A ground-state bootstrap for the ferromagnetic Ising chain in a tilted field

Each site n ∈ ℤ has a spin ½, with Pauli matrices Xₙ, Yₙ, Zₙ, and

H = Σₙ [−XₙXₙ₊₁ − 2 Zₙ − 0.5 Xₙ].

Without a trial state, bound ⟨ZₙZₙ₊₁⟩ and the energy per site, e, in every translation-invariant ground state.

Bounds are rounded outwards (lower ones down, upper ones up). Widths and percentages come from the printed bounds.

A ground state is stationary and no local operator A can lower its energy, so ⟨[H, A]⟩ = 0 and ⟨A†[H, A]⟩ ≥ 0. Here

[H, Xₙ] = 2i(−2Yₙ),
[H, Yₙ] = 2i(2Xₙ − 0.5Zₙ − Xₙ₋₁Zₙ − ZₙXₙ₊₁),
[H, Zₙ] = 2i(0.5Yₙ + Xₙ₋₁Yₙ + YₙXₙ₊₁).

A semidefinite program over locally translation-invariant density matrices on three spins gives only ⟨ZₙZₙ₊₁⟩ ≥ −1. Each line adds one equation, or the real part of one inequality, rescaled and with its strings translated to the origin. It was picked for its gain and brevity, from up to 12 violated ones tried at that step. Its value at the previous optimum and the program's new bound follow.
- A = 2X₂ + iY₂ + iZ₁Y₂: ⟨3X₁ + 8Z₁ + 8X₁X₂ + 2Z₁X₂ + 8Z₁Z₂ + 4Z₁X₂X₃⟩ ≥ 16 (was −8.00), and now ⟨ZₙZₙ₊₁⟩ ≥ 0.130.
- A = 2X₁ + iY₁: ⟨X₁ + 20Z₁ + 4X₁X₂⟩ ≥ 16 (was 13.01), and now ⟨ZₙZₙ₊₁⟩ ≥ 0.379.
- A = X₂ + X₁Z₂ + iY₁Z₂: ⟨3X₁ + 10Z₁ + 4X₁X₂ − X₁Z₂ − 4Y₁Y₂ − 2Z₁X₂ − 2X₁Z₂X₃ − 4Z₁X₂X₃⟩ ≥ 8 (was 6.16), and now ⟨ZₙZₙ₊₁⟩ ≥ 0.453.
- A = 2X₁ + 2iY₁ − Z₁: ⟨3X₁ − 34Z₁ − 20X₁X₂ − 4X₁Z₂ − 4Z₁X₂⟩ ≤ −36 (was −35.33), and now ⟨ZₙZₙ₊₁⟩ ≥ 0.504.

Starting afresh from ⟨ZₙZₙ₊₁⟩ ≤ 1:
- A = Z₂ − 2X₁X₂ − 2iX₁Y₂: ⟨X₁ + 68Z₁ + 28X₁X₂ + 2X₁Z₂ − 8Y₁Y₂ − 32Z₁Z₂ − 8X₁X₃ + 4X₁Z₂X₃⟩ ≥ 40 (was −32.00), and now ⟨ZₙZₙ₊₁⟩ ≤ 0.987.
- A = Y₁: ⟨4X₁ − Z₁ − 2X₁Z₂ − 2Z₁X₂⟩ = 0 (was −0.98), and now ⟨ZₙZₙ₊₁⟩ ≤ 0.831.
- A = Z₁Y₂: ⟨Y₁Y₂ + 4Z₁X₂ − Z₁Z₂ + 2X₁Y₂Y₃ − 2Z₁Z₂X₃⟩ = 0 (was −1.46), and now ⟨ZₙZₙ₊₁⟩ ≤ 0.726.
- A = X₁Y₂X₃: ⟨2X₁Z₂ + 2Z₁X₂ − 4X₁X₂X₃ + 4X₁Y₂Y₃ + X₁Z₂X₃ + 4Y₁Y₂X₃⟩ = 0 (was 1.13), and now ⟨ZₙZₙ₊₁⟩ ≤ 0.704.

Starting afresh from e ≤ 2.179:
- A = Z₁ − 2X₁X₂ − 2iY₁X₂: ⟨X₁ + 68Z₁ + 28X₁X₂ − 8Y₁Y₂ + 2Z₁X₂ − 32Z₁Z₂ − 8X₁X₃ + 4X₁Z₂X₃⟩ ≥ 40 (was −104.82), and now e ≤ −0.534.
- A = 2X₂ + iY₂ + iZ₁Y₂: ⟨3X₁ + 8Z₁ + 8X₁X₂ + 2Z₁X₂ + 8Z₁Z₂ + 4Z₁X₂X₃⟩ ≥ 16 (was −1.39), and now e ≤ −1.703.
- A = Y₁X₂: ⟨2Z₁ − 4X₁X₂ + 4Y₁Y₂ + Z₁X₂ + 2X₁Z₂X₃⟩ = 0 (was −3.54), and now e ≤ −1.837.

The state may be averaged over complex conjugation and over the Pauli strings that commute with H, which settles many equations. With the remaining ones that fit the window (for single strings A within it), and the inequalities of all A on k adjacent spins, the bounds are as follows. Widths are those of e, relative to the estimate |e| ≈ 2.30732 from the trial state below.

spins | k | equations | ⟨ZₙZₙ₊₁⟩ | e | width / |e| | time
3 | 2 | 6 | 0.647 to 0.688 | −2.318 to −2.268 | 2.2% | 0.06 s
4 | 3 | 28 | 0.6629 to 0.6693 | −2.3095 to −2.3070 | 0.11% | 0.9 s
5 | 3 | 120 | 0.6634 to 0.6652 | −2.3084 to −2.3072 (unconverged) | 0.052% | 3 s
6 | 3 | 496 | 0.66358 to 0.66405 | −2.30745 to −2.30731 | 0.0061% | 48 s

A matrix-product state of bond dimension 8 has ⟨ZₙZₙ₊₁⟩ = 0.6636 and proves e ≤ −2.30732. On five spins:

conditions | ⟨ZₙZₙ₊₁⟩
equations only | −0.594 to 0.928
equations, k = 1 | 0.617 to 0.669
equations, k = 2 | 0.651 to 0.6652
equations, k = 3 | 0.6634 to 0.6652
e ≤ −2.30732 only | 0.640 to 0.689
equations, k = 3, e ≤ −2.30732 | 0.6635 to 0.6652

The interval from commutators, of width 0.0018, is 27 times narrower than the one from the trial energy, of width 0.049. Without a trial state, the best bounds are 0.66358 ≤ ⟨ZₙZₙ₊₁⟩ ≤ 0.66405 and −2.30745 ≤ e ≤ −2.30731. They come from the first table's row for six spins. The programs' certificates are not printed.